Proving the ground-state spin of a dimer of corner-sharing t₂g ions with seven electrons as the crystal field varies

The cluster has six orbitals and seven electrons, with model parameters in eV:
- ions A and B: orbitals xz, yz and xy at ε = 0, with xz raised by 0.3; U = 2, J = 0.3
Each atom has Σ εᵢnᵢ + U Σ nᵢ↑nᵢ↓, plus Kanamori's (U − 5J/2)nᵢnⱼ − 2J Sᵢ·Sⱼ + J(c†ᵢ↑c†ᵢ↓cⱼ↓cⱼ↑ + h.c.) for each pair of its orbitals. The hopping −t Σσ (c†ᵢσ cⱼσ + h.c.) has t = 0.3 for A(xz)–B(xz) and A(yz)–B(yz).

Let H(λ) be this Hamiltonian with λ eV added to the levels of A(yz) and B(yz). E(S) is the finite model's lowest energy with seven electrons and total spin S. Which spin is lowest at each point of 0 ≤ λ ≤ 1?

Lower bounds are rounded down (after a tiny safety margin that can shift even round values), intervals where the spin is proved are rounded inwards, and those that contain a crossing outwards. Percentages come from the printed intervals.

Values on a grid prove nothing in between, but each E is a minimum of functions linear in λ, and so is concave. It therefore lies above the chord through any two lower bounds, between their points, and below the straight line ⟨H(λ)⟩ of any one trial state, whose slope is that state's occupation of the raised orbitals. The lower bounds below come from verified Cholesky factorizations (the numbers of multiplets are 210 for S = 1/2 and 84 for S = 3/2; 0.2 s in all), and the lines from the lowest state at each point, rounded upwards.

λ | E(1/2) ≥ | line above E(1/2) | E(3/2) ≥ | line above E(3/2) | other spins ≥
0 | 11.6964 | 11.6965 + 2.9978λ | 11.6635 | 11.6636 + 2.9984λ | 11.6999
0.05 | 11.8312 | 11.7309 + 2.0069λ | 11.8134 | 11.6636 + 2.9983λ | 11.8499
0.07 | 11.8713 | 11.731 + 2.0065λ | 11.8734 | 11.6636 + 2.9982λ | 11.9099
0.2 | 12.1320 | 11.7312 + 2.0046λ | 12.2419 | 11.8415 + 2.0025λ | 12.2999
1 | 13.7333 | 11.7348 + 1.9986λ | 13.8429 | 11.8424 + 2.0007λ | 13.9999

The lines above E(1/2) from λ = 0.2 and 1 meet at λ ≈ 0.600, at a height of 12.9340. The nearest rival chord, under E(3/2), is at 13.0424 there and clears both ends too, so S = 1/2 on that whole interval. Between λ = 0.05 and 0.07, the chord under E(1/2) minus the line 11.6636 + 2.9983λ above E(3/2) goes from 0.017685 to −0.002181, which gives S = 3/2 from 0.05 up to 0.067. The points were chosen one at a time, each near the middle of a long stretch that was still open. Using every interval's chords and the lines from its two ends, they decide this much:

point added | proved | share of the range left open
0 and 1 | S = 3/2 on (0, 0.03); S = 1/2 on (0.4, 1) | 37%
0.2 | S = 3/2 on (0, 0.039); S = 1/2 on (0.077, 1) | 3.8%
0.05 | S = 3/2 on (0, 0.0678); S = 1/2 on (0.071, 1) | 0.32%
0.07 | S = 3/2 on (0, 0.06781); S = 1/2 on (0.06797, 1) | 0.016%

The quartet and the doublet cross somewhere in 0.06781 ≤ λ ≤ 0.06797. At λ = 0.07 their lines' slopes are 2.9982 and 2.0065, so raising λ favours the doublet.